12 repelling beads joined by 18 springs

Classical beads a to l move in three dimensions. Each of the springs ab, ad, ak, bc, bd, bi, cd, cl, de, ef, fg, fj, gh, gj, gl, hi, hj, jk has the energy r²/2, and each of the 66 pairs of beads adds 1/r², r being their distance. Springs can cross. Enclose the lowest energy E₀.

Bounds are rounded outwards (lower ones down, upper ones up), the best c down, and energies in other dimensions up. Gaps come from the printed bounds.

For any w > 0, 1/r² ≥ m(w) − wr²/2 with m = √(2w), and equality at w = 2/r⁴. Giving each pair a weight w leaves Σ m(w) plus a quadratic form in the positions, with the matrix Ω = L − L(w), where L is the springs' graph Laplacian and L(w) that of the weights. So Ω ⪰ 0 proves E₀ ≥ Σ m(w).

Equal weights. The degrees are 3, 4, 3, 4, 2, 3, 4, 3, 2, 4, 2, 2, and det(λ − L) = λ(λ − 1)(λ − 3)(λ − 5)(λ² − 7λ + 8)(λ³ − 10λ² + 29λ − 22)². Its lowest nonzero root, 1, must cover the eigenvalue 12w of L(w), so w = 0.08333 (rounded down) and E₀ ≥ 26.94.

Paths. There are 18, 26, 22 pairs at graph distances D = 1, 2, 3. Try w = c/D⁴. By Cauchy–Schwarz a pair's r² is at most D times the sum of r² along a shortest path, so it loads each spring there by c/D³, shared equally among such paths. The loads, divided by c, are
bi de gl jk: 1 + 4/8 + 5/27 = 1.6852
ak cl ef hi: 1 + 3/8 + 5/27 = 1.5602
ab ad bc cd fg fj gh hj: 1 + (5/2)/8 + (5/2)/27 = 1.4051
bd gj: 1 + 2/8 + 3/27 = 1.3611
Loads up to 1 keep Ω ⪰ 0, so c ≈ 0.5934. The unrounded c gives m ≈ 1.0894, 0.2724, 0.1210 and E₀ ≥ 29.35. Testing Ω directly allows c = 0.7309, for 32.57.

Free weights. E is convex in the Gram matrix of the beads, so its minimum in 11 dimensions is easy to find, and its unrounded distances give the best w, here rounded down.
pairs | D | r | w | m
ab ad bc cd fg fj gh hj | 1 | 1.336 | 0.628 | 1.1207
ak cl ef hi | 1 | 1.414 | 0.5 | 1.0000
bd gj | 1 | 1.302 | 0.696 | 1.1798
bi de gl jk | 1 | 1.464 | 0.434 | 0.9317
ac fh | 2 | 2.314 | 0.0697 | 0.3734
ae ai ce ci fk fl hk hl | 2 | 2.247 | 0.0785 | 0.3962
aj bh cg df | 2 | 2.337 | 0.067 | 0.3661
be di gk jl | 2 | 2.579 | 0.0452 | 0.3007
bk bl dk dl eg ej gi ij | 2 | 2.342 | 0.0665 | 0.3647
af ah cf ch | 3 | 2.691 | 0.0381 | 0.2760
ag bf cj dh | 3 | 2.911 | 0.0278 | 0.2358
al ck eh fi | 3 | 3.164 | 0.0199 | 0.1995
bg bj dg dj | 3 | 2.595 | 0.0441 | 0.2970
ei kl | 3 | 3.461 | 0.0139 | 0.1667
ek el ik il | 3 | 2.488 | 0.0522 | 0.3231
Ω has the diagonal 0.826, 1.253, 0.826, 1.253, 0.593, 0.826, 1.253, 0.826, 0.593, 1.253, 0.593, 0.593, and exact elimination finds only the positive pivots 0.826, 1.09, 0.714, 0.546, 0.229, 0.06, 0.804, 0.09, 0.002, 0.01, 0.001. So E₀ ≥ 34.212. Weights of 14 digits (0.01 s) give 34.229632, and with the best of 150 descents in 3D,
34.229632 ≤ E₀ ≤ 34.229633.

Relative to the upper bound, the gap is 21% with equal weights, 14% with paths, 4.8% with the best c and under 0.0001% with free weights. The relaxed optimum spans 3 dimensions (numerically), with Σx² = 10.7, 9.51, 9.51 along its principal axes. The best energies found in 1D (72.8987) and in 2D (39.0991) obey the same bound.